Closed-form bounds for a benzenoid C₃₄H₂₀ hydrocarbon of eight rings in the Hubbard model

The molecule is C₃₄H₂₀, with the SMILES c1ccc2cc3c(ccc4cc5cc6c(ccc7cc8ccccc8cc76)cc5cc43)cc2c1. Its 34 carbons, numbered in that order, have one π orbital each, and the 41 bonds are 1–2–…–27, 28–29–30–31, 32–33–34, 1–34, 4–33, 6–31, 7–32, 10–31, 12–29, 14–27, 15–28, 18–27 and 20–25. The Hamiltonian is H = −t Σ hᵢⱼ + U Σ nᵢ↑nᵢ↓, where hᵢⱼ = Σσ (c†ᵢσ cⱼσ + h.c.) hops along a bond. Here t = 1 and U = 4, so energies are in units of t.

We bracket E₀, the lowest energy of this finite lattice model with 34 π electrons, from the bond graph and its spectrum. Working figures are rounded, while bounds come from interval arithmetic.

Bounds are rounded outwards (lower ones down, upper ones up), and working figures to the nearest. Gaps and percentages come from the printed bounds.

The graph is bipartite, with the 17 atoms 1, 3, 5, 7, 9, 11, 13, 15, 17, 19, 21, 23, 25, 27, 29, 31 and 33 on one sublattice and 17 on the other, so by Lieb's theorem the ground state has spin 0. Its adjacency matrix A has no zero eigenvalues, and the eigenvalues are ±x, where y = x² solves y¹⁷ − 41y¹⁶ + 758y¹⁵ − … − 1089 = 0. So x = 2.552948, 2.457812, 2.276960, 2.103489, 1.869414, 1.600779, 1.527955, 1.455162, 1.365499, 1.274625, 1.125649, 1.098579, 1, 0.858127, 0.512472, 0.476207 and 0.366137. Dropping the repulsion gives E₀ ≥ −2Σx ≥ −47.844.

Langer and Mattis's bound splits H − 34 by spin, into two copies of Tσ + Σsᵢ(nᵢσ − ½), where Tσ is one spin's hopping and sᵢ = 2nᵢ,−σ − 1 = ±1 is conserved. With s the diagonal matrix of those signs, each is at least −½tr√(A² + 1 − (As + sA)). Changing sign on one sublattice reverses only the last term, so by concavity it can be dropped:
E₀ ≥ 34 − tr√(A² + 1) ≈ 34 − 2(2.74181 + 2.65346 + 2.48687 + 2.32909 + 2.12007 + 1.88746 + 1.82610 + 1.76564 + 1.69251 + 1.62008 + 1.50568 + 1.48556 + 1.41421 + 1.31772 + 1.12367 + 1.10760 + 1.06492) = −26.28490, and the certified bound is E₀ ≥ −26.285.

Counting closed walks avoids the eigenvalues. From tr A² = 82, Jensen's inequality gives E₀ ≥ 34 − 34√(41/17 + 1) ≥ −28.802. The graph has 41 bonds, 62 two-bond paths, 92 three-bond paths, 14 three-armed stars and eight 6-cycles, so tr A⁴ = 2×41 + 4×62 = 330 and tr A⁶ = 2×41 + 12×62 + 6×92 + 12×14 + 12×8 = 1642. The Gauss rule with these moments of y = x² has nodes at the roots of 281y² − 1798y + 1609, 1.0757 and 5.3228, with weights 23.3045 and 10.6955. It can only overestimate √(y + 1), whose fourth derivative is negative, so E₀ ≥ −26.470, which recovers 93% of the 2.517 that Jensen lost.

For upper bounds, let the two spins fill the negative levels of −A with opposite staggered potentials ±Δ. At Δ = 1.5, with ω = √(x² + Δ²), each eigenvalue ±x contributes −x²/ω to the hopping energy and Δ/ω to the total staggered moment.

x | eigenvalues | ω | x²/ω | Δ/ω
2.552948 | 2 | 2.961004 | 2.201126 | 0.506585
2.457812 | 2 | 2.879382 | 2.097964 | 0.520945
2.276960 | 2 | 2.726637 | 1.901444 | 0.550128
2.103489 | 2 | 2.583537 | 1.712639 | 0.580599
1.869414 | 2 | 2.396812 | 1.458065 | 0.625831
1.600779 | 2 | 2.193740 | 1.168093 | 0.683764
1.527955 | 2 | 2.141179 | 1.090356 | 0.700549
1.455162 | 2 | 2.089856 | 1.013226 | 0.717753
1.365499 | 2 | 2.028445 | 0.919220 | 0.739483
1.274625 | 2 | 1.968418 | 0.825368 | 0.762033
1.125649 | 2 | 1.875389 | 0.675639 | 0.799834
1.098579 | 2 | 1.859268 | 0.649113 | 0.806769
1.000000 | 2 | 1.802776 | 0.554700 | 0.832050
0.858127 | 2 | 1.728115 | 0.426119 | 0.867998
0.512472 | 2 | 1.585127 | 0.165682 | 0.946296
0.476207 | 2 | 1.573777 | 0.144095 | 0.953121
0.366137 | 2 | 1.544039 | 0.086822 | 0.971478

The hopping energy is −34.179342, and the moment per atom is m = 0.7391304. Each atom's double occupancy is (1 − mᵢ²)/4, and uneven moments only lower the total, so this spin-density wave's repulsion is at most 34(1 − m²) ≈ 15.425333, and E₀ ≤ −18.754. A self-consistent unrestricted determinant reaches −18.819, with |n↑ − n↓| = 0.78 (11, 19, 28, 32), 0.77 (3, 5, 8, 9, 13, 16, 17, 21, 24, 26, 30, 34), 0.76 (1, 2, 22, 23), 0.68 (6, 14, 27, 31) and 0.67 (4, 7, 10, 12, 15, 18, 20, 25, 29, 33) on the atoms in brackets.

The free determinant Φ can also be mixed with Σ(nᵢ↑ − ½)(nᵢ↓ − ½)Φ. Φ's bond orders pᵢⱼ = (sign A)ᵢⱼ are 0.596 (1–2), 0.729 (1–34), 0.727 (2–3), 0.549 (3–4), 0.577 (4–5), 0.498 (4–33), 0.654 (5–6), 0.501 (6–7), 0.435 (6–31), 0.484 (7–8), 0.635 (7–32), 0.789 (8–9), 0.485 (9–10), 0.637 (10–11), 0.495 (10–31), 0.578 (11–12), 0.567 (12–13), 0.479 (12–29), 0.658 (13–14), 0.583 (19–20) and 0.546 (20–21) up to symmetry. Before rounding, they have Σp⁴ = 5.6619 over all pairs and Σp³ = 8.7621 over bonds. By Wick's theorem the new state has norm² v = (34 + 2×5.6619)/16 = 2.8327, and lies (47.8436 + 2×8.7621)/(4v) = 5.7690 above Φ. This two-state mixture has about −13.8436 + 2.8845 − √(2.8845² + 16v), and gives E₀ ≤ −18.283.

A product of singlets puts the six-electron ground state on the hexagons {1, 2, 3, 4, 33, 34}, {10, 11, 12, 29, 30, 31} and {18, 19, 20, 25, 26, 27} (at most −3.6687 each) and the two-electron one on 5–6, 7–32, 8–9, 13–14, 15–28, 16–17, 21–22 and 23–24 (2 − √8 = −0.8284 each). The other 15 bonds average to zero, so E₀ ≤ −17.633.

With the unrestricted determinant, −26.285 ≤ E₀ ≤ −18.819, a gap of 40% of that state's binding energy from separate atoms. The ground state is also a trial state at any other U′, with energy E₀ + (U′ − 4)D, where D = Σ⟨nᵢ↑nᵢ↓⟩. Langer and Mattis's bound is −43.849 at U′ = 0.5 and −12.027 at U′ = 12.5, so (−12.027 + 18.819)/8.5 ≤ D ≤ (−18.819 + 43.849)/3.5. The mean double occupancy D/34 therefore lies between 0.023 and 0.211.